Temple's bound with a proved gap for a 16-site piece of the square lattice in the Hubbard model

The sites, with one orbital each, lie on a square grid:

     1   2   3
 4   5   6   7   8   9
        10  11      12
        13  14  15  16

The 20 nearest-neighbour bonds are 1–2–3, 4–5–6–7–8–9, 10–11, 13–14–15–16, 1–5, 2–6, 3–7, 6–10, 7–11, 9–12, 10–13, 11–14 and 12–16. The Hamiltonian is H = −Σ tᵢⱼhᵢⱼ + U Σ nᵢ↑nᵢ↓, where hᵢⱼ = Σσ (c†ᵢσ cⱼσ + h.c.) hops along a bond. The hopping tᵢⱼ is 0.5 on the diagonals 1–4, 1–6, 2–5, 2–7, 3–6, 3–8, 5–10, 6–11, 7–10, 8–11, 8–12, 10–14, 11–13, 11–15 and 12–15, and 1 on the other bonds, with U = 8.

With four electrons and total spin 0, this finite lattice model has 5,440 multiplets, with energies E₀ ≤ E₁ ≤ …. We bound E₀ from both sides, using only products of the Hamiltonian with vectors.

Bounds are rounded outwards: lower ones (including Temple's ρ) down, and upper ones (the mean energies) up. Differences and percentages come from the printed numbers.

Temple's inequality says that a state with mean energy m and variance σ² gives E₀ ≥ m − σ²/(ρ − m), provided that m < ρ ≤ E₁. It follows from ⟨(H − E₀)(H − ρ)⟩ ≥ 0. A Ritz value for E₁ is an upper bound, so it can't serve as ρ. But the repulsion is positive, so no level Eⱼ falls as U grows, and at U = 0 all are known. The one-electron levels are −3.9959, −2.5845, −2.0485, −1.6926, −0.8857, −0.2145, −0.1514, 0.2945, 0.7122, 1.0746, 1.3722, 1.4178, 1.5133, 1.6077, 1.7159 and 1.8649. Listing their occupations from the lowest up, the free singlets begin:

level | occupations | energy
E₀ | 22 | −13.1608
E₁ | 211 | −12.6248
E₂ | 2101 | −12.2689
E₃ | 202 | −12.0888
E₄ | 2011 | −11.7329
E₅ | 21001 | −11.4620

The free E₁ gives ρ = −12.625, but at U = 8 the best trial state has m = −12.004931, which is above it. So start from E₄ ≥ −11.733 and raise U in steps, with the start and the steps planned from the numerical low spectrum up to the final U. Eⱼ ≥ x means that at most j levels lie below x, so finding i of them in a window under x leaves at most j − i below the window, there and at all larger U. Residuals verify each value to 10⁻⁴ (0.09 s in all, without the planning).

U | known | eigenvalues found below that | conclusion
1.3 | E₄ ≥ −11.733 | −11.7367 | E₃ ≥ −11.737
2 | E₃ ≥ −11.737 | −11.7486 | E₂ ≥ −11.749
4.6 | E₂ ≥ −11.749 | −11.7578 | E₁ ≥ −11.758

So ρ = −11.758 is valid at U = 8, whereas such a chain from E₂ or E₃ is estimated to end near −12.28 or −12.11. The trial states are Lanczos vectors grown from the free ground singlet, which has Σ⟨nᵢ↑nᵢ↓⟩ = 0.02169 + 0.03886 + 0.00699 + 0.00176 + 0.02787 + 0.05310 + 0.02317 + 0.00321 + 0.00058 + 0.02129 + 0.04867 + 0.00332 + 0.01121 + 0.03650 + 0.01642 + 0.00256 = 0.31720, and so m ≈ −13.1608 + 8×0.31720. The tridiagonal matrix begins with −10.62, 2.40, 9.86, 0.37, 0.98 on its diagonal and 4.05, 4.61, 10.49, 5.49 beside it. Lehmann's bound is Temple's for the vector of the same Krylov space that makes it highest. Widths are shares of the 1.38 that m gains in all.

Lanczos steps | m ≥ E₀ | σ² | ρ − m | Temple | width | Lehmann | width
0 | −10.623 | 16.4 | −1.135 | no bound | – | no bound | –
1 | −11.782664 | 1.606 | 0.024664 | −76.9 | 4719% | −75.9 | 4646%
2 | −11.861 | 0.421 | 0.103 | −16.0 | 300% | −15.2 | 242%
3 | −11.921 | 0.259 | 0.163 | −13.51 | 115% | −12.87 | 69%
4 | −11.951 | 0.130 | 0.193 | −12.63 | 49% | −12.32 | 27%
6 | −11.982 | 0.0704 | 0.224 | −12.30 | 23% | −12.11 | 9.3%
8 | −11.995 | 0.0305 | 0.237 | −12.13 | 9.8% | −12.040 | 3.3%
10 | −12.001 | 0.0152 | 0.243 | −12.064 | 4.6% | −12.019 | 1.3%
12 | −12.0036 | 0.00565 | 0.2456 | −12.027 | 1.7% | −12.0106 | 0.51%
15 | −12.00468 | 0.000884 | 0.24668 | −12.0083 | 0.26% | −12.0060 | 0.096%
20 | −12.004922 | 0.000050 | 0.246922 | −12.00513 | 0.015% | −12.005012 | 0.0065%
25 | −12.004931 | 0.00000079 | 0.246931 | −12.004935 | 0.00029% | −12.004933 | 0.00014%

Taking E₀ ≈ −12.004931, after six steps the upper bound is off by 0.023 and Temple's by 0.30. The inequality allows the admixed states to sit at ρ, 0.247 above E₀, while their typical excitation energy σ²/(m − E₀) is 0.0704/0.023 ≈ 3.1. The numerical E₁ ≈ −11.465 in place of ρ would narrow Temple's last bracket by a factor of 2.19. Temple's last bound is −12.004935, and Lehmann's best gives −12.004933 ≤ E₀ ≤ −12.004931. This singlet is nondegenerate, with the next at least 0.246931 higher.